# A lower bound that keeps the on-site repulsion, by freezing one spin at a time: 4 electrons in 5 orbitals of borirene

Borirene (C₂H₃B, SMILES B1C=C1, with its heavy atoms numbered from the left). Bond lengths in Å: B–C2, B–C3 1.48; C2–C3 1.35; B–H4 1.15. We keep 4 electrons in 5 atom-centred combinations of RHF/cc-pVDZ orbitals, and freeze the other 16. They are 1 = sp(B→H4), 2 = s(H4), 3 = p(B), 4 = p(C2), 5 = p(C3). Only the Coulomb integrals (pp|qq) and the larger exchange integrals (pq|pq) are kept, and the mean field of the others is included in h.

H = Σ h_pq E_pq + ½ Σ (pq|rs) (E_pq E_rs − δ_qr E_ps), where E_pq = a†_p↑ a_q↑ + a†_p↓ a_q↓. It is defined by these rounded integrals, in units of 10 millihartree, with h_pq = h_qp and (pq|rs) = (qp|rs) = (rs|pq). Any others are zero.
h11 = −137, h22 = −127, h33 = −130, h44 = −113, h55 = −113, h12 = −43, h34 = −10, h35 = −10, h45 = −14
(11|11) = 67, (11|22) = 49, (11|33) = 51, (11|44) = 27, (11|55) = 27, (22|22) = 85, (22|33) = 35, (22|44) = 20, (22|55) = 20, (33|33) = 51, (33|44) = 30, (33|55) = 30, (44|44) = 63, (44|55) = 33, (55|55) = 63
(13|13) = 7

Proved bounds are rounded outwards, gaps and percentages come from the printed bounds, and a number after “at most” is rounded up. Means, estimates and other approximate numbers below are rounded one at a time, so a list of them can miss its exact total in the last digit, and one that shows as zero may just be small.

The aim is to bound the lowest energy E of 4 electrons from below, by an argument whose matrices have only one row for each orbital. Write n1 = E_11, T12 = E_12 + E_21 and so on, and |A|² = A†A.

## A trial state

For an upper bound use a Gutzwiller state ψ. Start from the determinant with these molecular orbitals, given as unnormalized combinations of orbitals 1 to 5:
two electrons in each of (20, 19, 0, 0, 0) and (0, 0, 3, 5, 5)
Expand it in occupations of the original orbitals, and multiply each term by g_p for every doubly occupied p, with g = (0.85, 0.85, 0.75, 0.65, 0.65).
Summing exactly over its 36 determinants gives, for the occupations and the main hops,
⟨n1⟩ ≈ 1.04, ⟨n2⟩ ≈ 0.96, ⟨n3⟩ ≈ 0.36, ⟨n4⟩ ≈ 0.82, ⟨n5⟩ ≈ 0.82, ⟨T12⟩ ≈ 1.97, ⟨T13⟩ ≈ 0.00, ⟨T34⟩ ≈ 1.06, ⟨T35⟩ ≈ 1.06, ⟨T45⟩ ≈ 1.52
The one-electron part of H has the mean −623.896 and the repulsion 205.706, both rounded up, so E ≤ −418.19.

## Dropping the fluctuations

Measure the charges from round values near their means, δn = n − (1, 1, 0.4, 0.8, 0.8), and let W = ½ Σ (pp|qq) δn_p δn_q, summed over all p and q. Each exchange integral contributes ½ (pq|pq)(T_pq² − n_p − n_q) to H. Centre its square in the same way, and let
X = 3.5 T13²
Then
H − W − X = −319.32 + 5.6 n1 + 10.5 n2 − 4.6 n3 − 8.7 n4 − 8.7 n5 − 43 T12 − 10 T34 − 10 T35 − 14 T45
Call the matrix of this one-electron operator F. Its eigenvalues, rounded down and checked exactly, are −35.02, −30.44, 3.13, 5.3 and 51.11. The Coulomb matrix (pp|qq) is positive definite, so dropping W and X and filling the lowest levels gives Onsager's bound, E ≥ −319.32 − 2·35.02 − 2·30.44 = −450.24.

That is about 32.05 below the upper bound, and ⟨W⟩ in ψ accounts for 24.83 of it, because hopping keeps the charges fluctuating:
⟨δn1²⟩ ≈ 0.42, ⟨δn2²⟩ ≈ 0.42, ⟨δn3²⟩ ≈ 0.27, ⟨δn4²⟩ ≈ 0.34, ⟨δn5²⟩ ≈ 0.34

## How much on-site repulsion can be kept

The next argument can handle on-site terms ½ u_p δn_p², so take as much of them out of W as leaves the rest a sum of squares. Then Σ u_p c_p² can't exceed Σ (pp|qq) c_p c_q for any charges c that add up to zero. The tightest limits from moving one charge between two orbitals, along with the tightest for each orbital, are
u1 + u2 ≤ 54, u1 + u3 ≤ 16, u3 + u4 ≤ 54, u3 + u5 ≤ 54
W is smallest on a pattern of charges near c = (−5, 1, 6, −1, −1), which gives the limit 25 u1 + u2 + 36 u3 + u4 + u5 ≤ 398.
Each unit of u_p gains about ½ ⟨δn_p²⟩, and the estimates here use unrounded values. Equal values can go up to about 6.0, for an estimated gain of 5.4. By this estimate, it is better to spend where the fluctuation is largest for its coefficient in these limits. Within the limits from every possible c, we maximize a weighted sum of the √(u_p + ū), where ū is the limit for equal values. We try weighting by the fluctuations, and then by how fast each u_p raises the next argument's bound, and keep the u with the higher bound. Tuning numerically gives
u = (2, 45, 3, 29, 29), with an estimated gain of 20.2.
With these values, the rest of W is smallest on a pattern of charges near c = (3, −2, −2, 0, 1), which gives the limit 9 u1 + 4 u2 + 4 u3 + u5 ≤ 252.
The δn add up to zero, so eliminate δn5 from W′ = W − ½ Σ u_p δn_p² and complete the square in each of the others in turn. The weights are about 23, 2.6, 1.2 and 0.93, all positive, so W′ ≥ 0, and dropping it leaves a Hubbard model.

## Freezing one spin at a time

Let z_p = n_p − 1 and s_pσ = 2 a†_pσ a_pσ − 1, which is ±1. Then ½ u_p z_p² = Δ_p (1 + s_p↑ s_p↓), with Δ = u/4. Following Langer and Mattis, give half of this interaction to each spin. The up electrons then move in a potential ±Δ_p that the down electrons set:
K↑ = Σ M_pq (a†_p↑ a_q↑ − ½ δ_pq), with M_pq = f_pq + δ_pq Δ_p s_p↓,
and likewise for K↓. Off the diagonal, f = F. On it, f_pp = F_pp − u_p z̄_p − μ − v_p, where z̄ = z − δn is roughly the mean of z, and μ is a chemical potential, which is tuned, and usually puts zero between the filled and empty eigenvalues of f, or near a half-filled one. The terms v_p z_p are held back to cancel ones that the squares will produce, so v is adjusted to match those, both before and after the squares are rounded. Take
Δ = (0.5, 11.25, 0.75, 7.25, 7.25)
z̄ = (0, 0, −0.6, −0.2, −0.2)
μ = −11
v = (0, 1, 0.4, 1.8, 1.9)
Then f has the diagonal (16.6, 20.5, 7.8, 6.3, 6.2). The constant gains tr F + Σ Δ + ½ Σ u z̄² + μ Σ z, and becomes −319.32 − 5.9 + 27 + 1.7 + 11 = −285.52. So
H ≥ K↑ + K↓ − 285.52 + z2 + 0.4 z3 + 1.8 z4 + 1.9 z5

For two vectors χ and φ, let C = Σ χ_p a_p↑ and B = Σ (Mφ)_p a_p↑. The s_p↓ commute with every a_q↑, so B†B + BB† is just |Mφ|², and the terms with six fermion operators cancel between these two squares:
|wC + B|² + |wC† − B†|² = w² |χ|² + |Mφ|² + w ([C†, B] + [B†, C])
If the χ and φ run over dual bases, the commutators add up to 4K↑. Since s² = 1, |Mφ|² = φ·Qφ + 2 Σ Δ_p φ_p (fφ)_p s_p↓, where Q = f² + Δ². So, dividing by 4w and adding the two spins,
K↑ + K↓ ≥ −Σ (w |χ|² + φ·Qφ/w)/2 − Σ r_p z_p, with r_p = Δ_p Σ φ_p (fφ)_p/w,
where the unlabelled sums run over the basis, and each member has its own w > 0. Call the first sum the cost. The lower triangle of Q, rounded, is
1: 2125
2: −1595, 2396
3: 0, 0, 261
4: 0, 0, −1, 388
5: 0, 0, 0, −75, 387

## Choosing the basis

The simplest choice makes χ = φ each orbital in turn, with w = √Q_pp. The cost is then about 46.1 + 48.9 + 16.2 + 19.7 + 19.7 = 150.6, which would give about −436.1 if the terms in z still cancelled. That wastes the off-diagonal part of Q. Replacing the basis vector φ⁽ᵏ⁾ by φ⁽ᵏ⁾ − x φ⁽ʲ⁾, and χ⁽ʲ⁾ by χ⁽ʲ⁾ + x χ⁽ᵏ⁾, keeps the bases dual. To second order it is best at x = Q_jk/(w_j (w_j + w_k)), where it gains Q_jk²/(2 w_j w_k (w_j + w_k)). These are the pairs with a Q_jk that is not rounded to zero, or the twelve largest if there are more, worked out from the unrounded Q.

| j, k | x | estimated gain |
| --- | --- | --- |
| 1, 2 | −0.36 | 5.93 |
| 3, 4 | 0.00 | 0.00 |
| 4, 5 | −0.10 | 0.18 |

No basis can bring the cost below the trace of √Q, which is about 143.2. That is reached when Σ w χχᵀ = √Q, so take the χ from completing squares in √Q, which to first order gives the x above. We choose the basis before the last adjustment of v, and so with a Q slightly different from the one shown. The dual vectors φ form a triangular matrix. Round it to one decimal, move entries below its diagonal by 0.1 where that lowers the cost, and drop those that gain almost nothing. The χ are then the exact duals of the φ, and are shown rounded. Each w is near √(φ·Qφ/|χ|²), and each cost (w |χ|² + φ·Qφ/w)/2 is rounded up.

| φ | χ | φ·Qφ | w | cost |
| --- | --- | --- | --- | --- |
| (1, 0, 0, 0, 0) | (1, −0.4, 0, 0, 0) | 2125 | 43 | 49.65 |
| (0.4, 1, 0, 0, 0) | (0, 1, 0, 0, 0) | 1459.5 | 38 | 38.21 |
| (0, 0, 1, 0, 0) | (0, 0, 1, 0, 0) | 261.4 | 16 | 16.17 |
| (0, 0, 0, 1, 0) | (0, 0, 0, 1, −0.1) | 388.3 | 20 | 19.81 |
| (0, 0, 0, 0.1, 1) | (0, 0, 0, 0, 1) | 376 | 19 | 19.4 |

They give r ≈ (0.002, 0.977, 0.366, 1.774, 1.832). Since |z_p| ≤ 1, what is left of Σ (v_p − r_p) z_p is at least −0.16. Hence
E ≥ −285.52 − 49.65 − 38.21 − 16.17 − 19.81 − 19.4 − 0.16 = −428.92
which closes 67% of the gap between Onsager's bound and the upper bound.

## Where the slack is

The lower bound is at most 10.73 below the upper bound. Evaluating each nonnegative part in ψ shows where that slack lies.

| part | slack |
| --- | --- |
| W′, the repulsion that was dropped | 4.60 |
| X, the exchange squares | 3.60 |
| the squares of the first row | 0.59 |
| the squares of the second row | 0.39 |
| the squares of the third row | 0.66 |
| the squares of the fourth row | 0.41 |
| the squares of the fifth row | 0.36 |
| rounding, and the leftover terms in z | 0.14 |
| rounding of the total and of the rows above | −0.02 |

## Result

So −428.92 ≤ E ≤ −418.19 is proved for this Hamiltonian. The window is 10.73 wide (about 107 millihartree). Diagonalizing in floating point gives E ≈ −418.37, which isn't part of the proof.